Two-photon Rabi model: bounds on ⟨a†a⟩

A doublet (σz = ±1, σ₊ = σ₋† = |↑⟩⟨↓|) couples to an untruncated oscillator a. In units of a's quantum,
H = a†a + 0.1σz + 0.25(a² + a†²)(σ₊ + σ₋).
Enclose ⟨a†a⟩ in the lowest of the states that H connects to |0,↓⟩ (no quanta).

Bounds are rounded outwards (lower ones down, upper ones up), and pivots are rounded down. Widths come from the printed numbers.

a²σ₊ annihilates |0,↓⟩, and a†²σ₊ and a†²σ₋ alternately generate |0,↓⟩, |2,↑⟩, |4,↓⟩, |6,↑⟩, |8,↓⟩, …. In this chain d(n) = ⟨n|H|n⟩ and β(n) = ⟨n−1|H|n⟩², counting sites from 0.
|4j,↓⟩: d(2j) = 4j − 0.1, β(2j) = 0.0625(4j)(4j−1).
|4j+2,↑⟩: d(2j+1) = (4j+2) + 0.1 = 4j + 2.1, β(2j+1) = 0.0625(4j+2)(4j+1).
Thus d = −0.1, 2.1, 3.9, 6.1, 7.9, 10.1, 11.9, 14.1, … and β = 0, 0.125, 0.75, 1.875, 3.5, 5.625, 8.25, 11.375, ….

The lowest state is a trial state for H + εa†a, whose lowest level therefore obeys E(ε) ≤ E(0) + ε⟨a†a⟩. So E(0) is needed from above, and E(±ε) from below. The state ψ = (100, −17, 4, −1) has Σψ² = 10306 and Σdψ² = −1000 + 606.9 + 62.4 + 6.1 = −324.6, and the links subtract 2(1700√0.125 + 68√0.75 + 4√1.875) ≥ 1330.8, so ⟨H⟩ ≤ (−324.6 − 1330.8)/10306 ≤ −0.1606. Its own value of a†a, (578 + 64 + 6)/10306 ≈ 0.0629, is no bound.

For ε = 0.05, d(2j) = 4.2j − 0.1 and d(2j+1) = 4.2j + 2.2. For any weight q > 0, a link can lower the energy by at most qψ(n)² + (β/q)ψ(n−1)², by a completed square. So H ≥ diag R, with R(n) = d(n) − q(n) − β(n+1)/q(n+1) and q(0) = 0. The weights q(2j) = 0.625(4j) and q(2j+1) = 0.625(4j+2) give
R(2j) = 4.2j − 0.1 − 0.625(4j) − 0.1(4j+1) = 1.3j − 0.2,
R(2j+1) = 4.2j + 2.2 − 0.625(4j+2) − 0.1(4j+3) = 1.3j + 0.65.
Beyond site 3, R(n) ≥ R(4) = 2.4 ≥ x = −0.1578, so there the pivots of H − x, eliminated inwards by p(n) = d(n) − x − β(n+1)/p(n+1), are at least q(n). From q(4) = 5, rounding down:
p(3): 6.5578 − 3.5/5 → 5.8578
p(2): 4.2578 − 1.875/5.8578 → 3.9377
p(1): 2.3578 − 0.75/3.9377 → 2.1673
p(0): 0.0578 − 0.125/2.1673 → 0.0001
All are positive, so E(0.05) ≥ −0.1578.

For ε = −0.05, d(2j) = 3.8j − 0.1 and d(2j+1) = 3.8j + 2. The same q gives R(2j) = 0.9j − 0.2 and R(2j+1) = 0.9j + 0.45. Beyond site 3, R(n) ≥ R(4) = 1.6 ≥ x = −0.1642, and from q(4) = 5:
p(3): 5.9642 − 3.5/5 → 5.2642
p(2): 3.8642 − 1.875/5.2642 → 3.508
p(1): 2.1642 − 0.75/3.508 → 1.9504
p(0): 0.0642 − 0.125/1.9504 → 0.0001
So E(−0.05) ≥ −0.1642.

Hence ⟨a†a⟩ ≥ (−0.1578 + 0.1606)/0.05 = 0.056 and ⟨a†a⟩ ≤ (−0.1606 + 0.1642)/0.05 = 0.072. With more digits in the energies, and ⟨a†a⟩ ≈ 0.0638 as the scale:
last site kept | ε | lower | upper | width/⟨a†a⟩
1 | ±0.1 | −0.03 | 0.16 | 3.0
1 | ±0.01 | −0.77 | 0.89 | 26
1 | ±0.001 | −8.2 | 8.3 | 259
3 | ±0.1 | 0.056 | 0.073 | 0.27
3 | ±0.01 | 0.057 | 0.071 | 0.22
3 | ±0.001 | 0.00 | 0.13 | 2.0
8 | ±0.1 | 0.057 | 0.073 | 0.25
8 | ±0.01 | 0.0631 | 0.0646 | 0.024
8 | ±0.001 | 0.06375 | 0.06391 | 0.0025

The curvature −E″(0) ≈ 0.15 adds about 0.15|ε| to the width at small ε, while errors in the energies are divided by |ε|. From the row with last site 8 and ε = ±0.001, 0.06375 ≤ ⟨a†a⟩ ≤ 0.06391.